A stack of three layers of electrons

Fermions with the Coulomb interaction fill parallel planes, each with density 1/(πr_s²) and a neutralizing background in that plane, with no tunnelling. In Hartree units, we bound the ground-state energy per particle, ε, for d = 1, 2 and 4.

Layer | Height z | Charge | r_s | Flavours | Principal masses
1 | 0 | −1 | 3 | 2 | 1, 2
2 | d | −1 | 3 | 1 | 0.5, 1
3 | 2d | −1 | 1.5 | 1 | 2

Bounds on ε are rounded outwards (lower ones down, upper ones up). Gaps and the trial's gain come from the printed numbers.

A layer with ν flavours has kinetic energy at least t = 1/(ν m r_s²), and its Fermi sea has the exchange energy −8/(3π√ν r_s), with m the masses' geometric mean and exchange reduced by the ellipse. From above, each layer is independently a sea, a polarized sea or a crystal (a polarized determinant of Gaussians on a triangular lattice). Let x be its share of the particles.

Layer | Share x | t | Exchange | Best state | Kinetic | Potential
1 | 1/6 | 0.03928 | −0.199 | polarized | 0.0786 | −0.2808
2 | 1/6 | 0.15713 | −0.281 | sea | 0.1571 | −0.2808
3 | 4/6 | 0.22222 | −0.566 | sea | 0.2222 | −0.5659
So Σxt = 0.18088 and ε ≤ −0.283.

From below (Onsager, Lieb–Narnhofer), smear each charge of layer i, and its background, over a ball of radius Rᵢ, and let zᵢⱼ be the layers' distances. By Newton's theorem that can only lower repulsion. The smeared energy is positive, once the self-energies 3x/(5R) are added. A sheet's potential is −2πn|z|, so unsmearing the backgrounds costs xᵢ⟨|zᵢⱼ + h − h′| − zᵢⱼ⟩/r_s,j² for each ordered pair of layers, h and h′ being heights in their balls. Within a layer that's 18xR/(35r_s²). For hollow shells 3/5 and 18/35 become 1/2 and 2/3.

d = 1 | 1 | 2 | 3
R | 2.02 | 1.6 | 1.49
R/r_s | 0.67 | 0.53 | 0.99
self-energy | 0.04950 | 0.06250 | 0.26846
own background | 0.01924 | 0.01524 | 0.22705
The overlap 2–3 (1.6 + 1.49 > 1) costs 0.02308, 1–2 (2.02 + 1.6 > 1) costs 0.00922 and 1–3 (2.02 + 1.49 > 2) costs 0.00349. So ε ≥ 0.18088 − 0.38046 − 0.26153 − 0.03579, which certifies −0.497.

d = 2 | 1 | 2 | 3
R | 2.68 | 2.11 | 1.58
R/r_s | 0.89 | 0.70 | 1.1
self-energy | 0.03731 | 0.04739 | 0.25316
own background | 0.02552 | 0.02010 | 0.24076
The overlap 2–3 (2.11 + 1.58 > 2) costs 0.00488 and 1–2 (2.68 + 2.11 > 2) costs 0.00469. The remaining overlap 1–3 costs less than 0.00001. So ε ≥ 0.18088 − 0.33786 − 0.28638 − 0.00958, which certifies −0.453.

d = 4 | 1 | 2 | 3
R | 3.1 | 3.07 | 1.62
R/r_s | 1.0 | 1.0 | 1.1
self-energy | 0.03226 | 0.03257 | 0.24691
own background | 0.02952 | 0.02924 | 0.24686
The overlap 1–2 (3.1 + 3.07 > 4) costs 0.00057 and 2–3 (3.07 + 1.62 > 4) costs 0.00003. So ε ≥ 0.18088 − 0.31174 − 0.30562 − 0.00060, which certifies −0.438.

ε ≥ | d = 1 | d = 2 | d = 4
equal shells | −0.532 (R = 1.26) | −0.492 (R = 1.42) | −0.486 (R = 1.5)
unequal shells | −0.526 | −0.479 | −0.462
unequal balls | −0.497 | −0.453 | −0.438
best gap/0.464, the trial's gain over Σxt | 46% | 37% | 33%